Temple's bound with a proved gap for an open sawtooth chain of 4 triangles in the Hubbard model

The nine sites have one orbital each, and the 12 bonds are 1–2–3–4–5, 1–6, 2–6, 2–7, 3–7, 3–8, 4–8, 4–9 and 5–9. The Hamiltonian is H = −t Σ hᵢⱼ + U Σ nᵢ↑nᵢ↓, where hᵢⱼ = Σσ (c†ᵢσ cⱼσ + h.c.) hops along a bond. Here t = 1 and U = 2, so energies are in units of t.

With six electrons and total spin 0, this finite lattice model has 2,520 multiplets, with energies E₀ ≤ E₁ ≤ …. We bound E₀ from both sides, using only products of the Hamiltonian with vectors.

Bounds are rounded outwards: lower ones (including Temple's ρ) down, and upper ones (the mean energies) up. Differences and percentages come from the printed numbers.

Temple's inequality says that a state with mean energy m and variance σ² gives E₀ ≥ m − σ²/(ρ − m), provided that m < ρ ≤ E₁. It follows from ⟨(H − E₀)(H − ρ)⟩ ≥ 0. A Ritz value for E₁ is an upper bound, so it can't serve as ρ. But the repulsion is positive, so no level Eⱼ falls as U grows, and at U = 0 all are known. The one-electron levels are −2.9474, −2.1701, −1.1593, −0.3111, 1 (twice), 1.2859, 1.4812 and 1.8208. Listing their occupations from the lowest up, the free singlets begin:

level | occupations | energy
E₀ | 222 | −12.5536
E₁ | 2211 | −11.7054
E₂ | 2202 | −10.8572
E₃ | 2121 | −10.6946
E₄–E₅ | 22101, 221001 | −10.3943
E₆ | 2210001 | −10.1084

The free E₁ gives ρ = −11.706, but at U = 2 the best trial state has m = −10.863601, which is above it. So start from E₆ ≥ −10.109 and raise U in steps, with the start and the steps planned from the numerical low spectrum up to the final U. Eⱼ ≥ x means that at most j levels lie below x, so finding i of them in a window under x leaves at most j − i below the window, there and at all larger U. Residuals verify each value to 10⁻⁴ (0.06 s in all, without the planning).

U | known | eigenvalues found below that | conclusion
0.2 | E₆ ≥ −10.109 | −10.1614, −10.1614 | E₄ ≥ −10.162
0.5 | E₄ ≥ −10.162 | −10.2042 | E₃ ≥ −10.205
0.65 | E₃ ≥ −10.205 | −10.2124 | E₂ ≥ −10.213
1.65 | E₂ ≥ −10.213 | −10.2264 | E₁ ≥ −10.227

So ρ = −10.227 is valid at U = 2, whereas such a chain from E₃ or E₄ is estimated to end near −10.74 or −10.62. The trial states are Lanczos vectors grown from the free ground singlet, which has Σ⟨nᵢ↑nᵢ↓⟩ = 4×0.1171 + 2×0.1380 + 0.1808 + 2×0.0536 = 1.0324, and so m ≈ −12.5536 + 2×1.0324. The tridiagonal matrix begins with −10.49, −3.61, −0.54, 0.30, 1.61 on its diagonal and 1.54, 2.56, 4.72, 5.28 beside it. Lehmann's bound is Temple's for the vector of the same Krylov space that makes it highest. Widths are shares of the 0.376 that m gains in all.

Lanczos steps | m ≥ E₀ | σ² | ρ − m | Temple | width | Lehmann | width
0 | −10.488 | 2.38 | 0.261 | −19.7 | 2450% | −19.7 | 2450%
1 | −10.819 | 0.288 | 0.592 | −11.31 | 131% | −11.26 | 117%
2 | −10.849 | 0.0710 | 0.622 | −10.97 | 32% | −10.939 | 24%
3 | −10.858 | 0.0253 | 0.631 | −10.899 | 11% | −10.885 | 7.2%
4 | −10.8607 | 0.0139 | 0.6337 | −10.883 | 5.9% | −10.873 | 3.3%
6 | −10.8633 | 0.00208 | 0.6363 | −10.8666 | 0.88% | −10.8652 | 0.51%
8 | −10.863579 | 0.000170 | 0.636579 | −10.86385 | 0.072% | −10.86376 | 0.048%
10 | −10.863601 | 0.000014 | 0.636601 | −10.863623 | 0.0059% | −10.863617 | 0.0043%

Taking E₀ ≈ −10.863601, after one step the upper bound is off by 0.045 and Temple's by 0.45. The inequality allows the admixed states to sit at ρ, 0.637 above E₀, while their typical excitation energy σ²/(m − E₀) is 0.288/0.045 ≈ 6.4. The numerical E₁ ≈ −9.979 in place of ρ would narrow Temple's last bracket by a factor of 1.39. Temple's last bound is −10.863623, and Lehmann's best gives −10.863617 ≤ E₀ ≤ −10.863601. This singlet is nondegenerate, with the next at least 0.636601 higher.